Weighted clusters for the spin-1/2 Heisenberg model on the pendant-spin PtS net, J = (−0.5, 0.2, 1)

Spins 1/2 sit on the infinite PtS net with one extra site hanging from every site. Its 3D cell has eight sites (A1, A2, B1, B2, C1, C2, D1, D2), and B1(0,1,0) is B1 shifted by (0,1,0) cells. Each cell's twelve bonds form three symmetry classes:
class 1, J₁ = −0.5: A1–B1, A1–B1(0,1,0), A1–B2, A1–B2(0,1,0), A2–B1, A2–B1(1,0,0), A2–B2(0,0,−1), A2–B2(1,0,−1) (making a connected net)
class 2, J₂ = 0.2: A1–C2, A2–C1 (to the pendant sites, making dimers)
class 3, J₃ = 1: B1–D1, B2–D2 (to the pendant sites, making dimers)
H = Σ J Sᵢ·Sⱼ counts each bond once, with ħ = 1. Bound the ground-state energy per site, e.

Bounds are rounded outwards (lower ones down, upper ones up). Gaps and percentages come from the printed numbers.

Let c₁, c₂, c₃ be the means of ⟨S·S⟩ over each class. Then e = −0.5 c₁ + 0.05 c₂ + 0.25 c₃. Adding angular momenta shows −c₁ ≥ −1/4 on a bond, c₂ ≥ −3/4 on a bond and c₃ ≥ −3/4 on a bond. Multiplying by 0.5, 0.05 and 0.25 and summing gives e ≥ −0.3500.

Any state bounds e from above. These repeat a unit along the given cell vectors, perhaps with commuting or disjoint gates on top, so that interval arithmetic can evaluate them on the infinite lattice.
optimized unit | repeated by | e ≤
eight unentangled spins | (1,0,0) (0,1,0) (0,0,1) | −0.2 + 10⁻⁶
eight spins with 12 commuting gates exp(−iθSᶻSᶻ), one a bond, in local axes | (1,0,0) (0,1,0) (0,0,1) | −0.2558
one 16-site cluster | (1,1,0) (1,0,−1) (1,−1,0) | −0.2596
one 16-site cluster joined by two 4-site gates | (1,1,0) (1,−1,0) (0,0,1) | −0.2614

For Anderson's cluster bound, spread one cell's total couplings, −4 for c₁, 0.4 for c₂ and 2 for c₃, over the matching terms in a cluster, to make an operator W. Averaged over its symmetry copies, ⟨W⟩ = 8e in the ground state, so e ≥ λ/8 for its lowest eigenvalue λ. The weights can be tuned, and other terms added with weights that cancel over equivalent places, since neither changes that average. These are six of 44 clusters tried with tuned weights, each the best trade-off of bound and simplicity in its size range, except V, picked as a weaker contrast:
I, a class-1 bond with four of its eight neighbours: A1, B1, B2, A1(0,−1,0), C2, D1
II, a class-1 bond with six of its eight neighbours: A1, B1, B2, A1(0,−1,0), C2, D1, A2, A2(−1,0,0)
III, B1 with its five neighbours and five further sites: B1, A1(0,−1,0), A1, A2, A2(−1,0,0), D1, B2(0,0,−1), B2, C2(0,−1,0), C1, C1(−1,0,0)
IV, B1 with its five neighbours and six further sites: B1, D1, A1, A2, A1(0,−1,0), A2(−1,0,0), B2, B2(0,0,−1), C1, C2, C1(−1,0,0), C2(0,−1,0)
V, B1 with four of its five neighbours and eight further sites: B1, A1, A2, A1(0,−1,0), A2(−1,0,0), B2, B2(0,0,−1), D2, D2(0,0,−1), C1, C2, C1(−1,0,0), C2(0,−1,0)
VI, B1 with its five neighbours and ten further sites: B1, D1, A1, A2, A1(0,−1,0), A2(−1,0,0), B2, B2(0,0,−1), C1, C2, C1(−1,0,0), C2(0,−1,0), B1(1,0,0), B1(−1,0,0), B1(0,1,0), B1(0,−1,0)

The table has certified lower bounds on e, with the number of free weights in brackets. The gap is from a row's best bound to the best trial state's energy, relative to that energy's magnitude, 0.2614.
cluster | sites | bonds by class | equal weights | tuned weights | added pair terms | added four-site terms | gap | seconds
I | 6 | 4+1+1 | −0.2969 | −0.2831 (3) | −0.2829 (5) | −0.2822 (16) | 8.0% | 0.1
II | 8 | 6+1+1 | −0.2859 | −0.2754 (4) | −0.2726 (9) | −0.2725 (45) | 4.2% | 0.3
III | 11 | 8+3+1 | −0.2913 | −0.2727 (6) | −0.2720 (22) | not run | 4.1% | 0.4
IV | 12 | 8+4+1 | −0.2905 | −0.2720 (1) | −0.2720 (2) | −0.2718 (10) | 4.0% | 0.4
V | 13 | 8+4+2 | −0.2932 | −0.2827 (1) | −0.2821 (2) | −0.2820 (10) | 7.9% | 0.5
VI | 16 | 12+4+1 | −0.3001 | −0.2716 (2) | −0.2715 (4) | not run | 3.9% | 15
On VI, tuned weights close 74% of the gap from −0.3001 and added pair terms 0.26%. The 12 sites of IV beat the 13 of V by 0.0102.

Number the sites of IV from 1 to 12. Each row's terms share its weight evenly.
for | terms | equal weight | mean in a ground state of that W | tuned weight
c₁ | 1–3, 1–4, 1–5, 1–6 | −2 | 0.122 | −3.9
c₁ | 3–7, 4–8, 5–7, 6–8 | −2 | 0.242 | −0.1
c₂ | 3–10, 4–9, 5–12, 6–11 | 0.4 | −0.501 | 0.4
c₃ | 1–2 | 2 | −0.698 | 2
Equal weights let c₁ be 0.122 on 1–3 but 0.242 on the equivalent 3–7. Tuning gives these two terms the weights −0.98 and −0.025, and both means become 0.181 in a mixture of the tuned W's lowest states. For total Sᶻ = 0, 1, 2, 3, 4, W's lowest levels are −2.1758, −2.1758, −2.1385, −2.0786, −2.0005, and no other sector goes below the least of them. With these rounded weights, interval Cholesky factorization proves W ≥ −2.1758, so e ≥ −0.2720.

The best lower bound is the table's entry for VI with added pair terms, whose certificate isn't printed. So −0.2715 ≤ e ≤ −0.2614, which is 0.0614 to 0.0715 below the unentangled state's −0.2. Quantum Monte Carlo on 1152 sites at temperature 1/40 gives an uncertified −0.2641 ± 0.0001, 73% of the way from the lower bound to the upper.
uncertified mean | optimum of cluster VI | best trial state | difference × coefficient in e
c₁ | 0.1802 | 0.1696 | 0.0053
c₂ | −0.5094 | −0.3871 | 0.0061
c₃ | −0.6238 | −0.6290 | −0.0013
The last column adds up to 0.0101, which is cluster VI's gap.

Retuning cluster IV, without added terms, at other values of J₁ gives these bounds, beside its uncertified means:
J₁ | e ≥ | c₁ | c₂ | c₃
−1.1 | −0.4004 | 0.23 | −0.39 | −0.51
−0.9 | −0.3549 | 0.22 | −0.41 | −0.53
−0.7 | −0.3114 | 0.21 | −0.45 | −0.57
−0.3 | −0.2414 | 0.12 | −0.66 | −0.69
−0.1 | −0.2267 | 0.03 | −0.75 | −0.74
0.3 | −0.2469 | −0.17 | −0.62 | −0.66
Used as a trial state at another J₁, the original ground state has energy e + (c₁)(J₁ + 0.5), which can't be below that row's bound. Since e ≤ −0.2614, J₁ = −0.3 gives c₁ ≥ (−0.2414 + 0.2614)/0.2 ≥ 0.100 and J₁ = −1.1 gives c₁ ≤ (−0.4004 + 0.2614)/(−0.6) ≤ 0.232.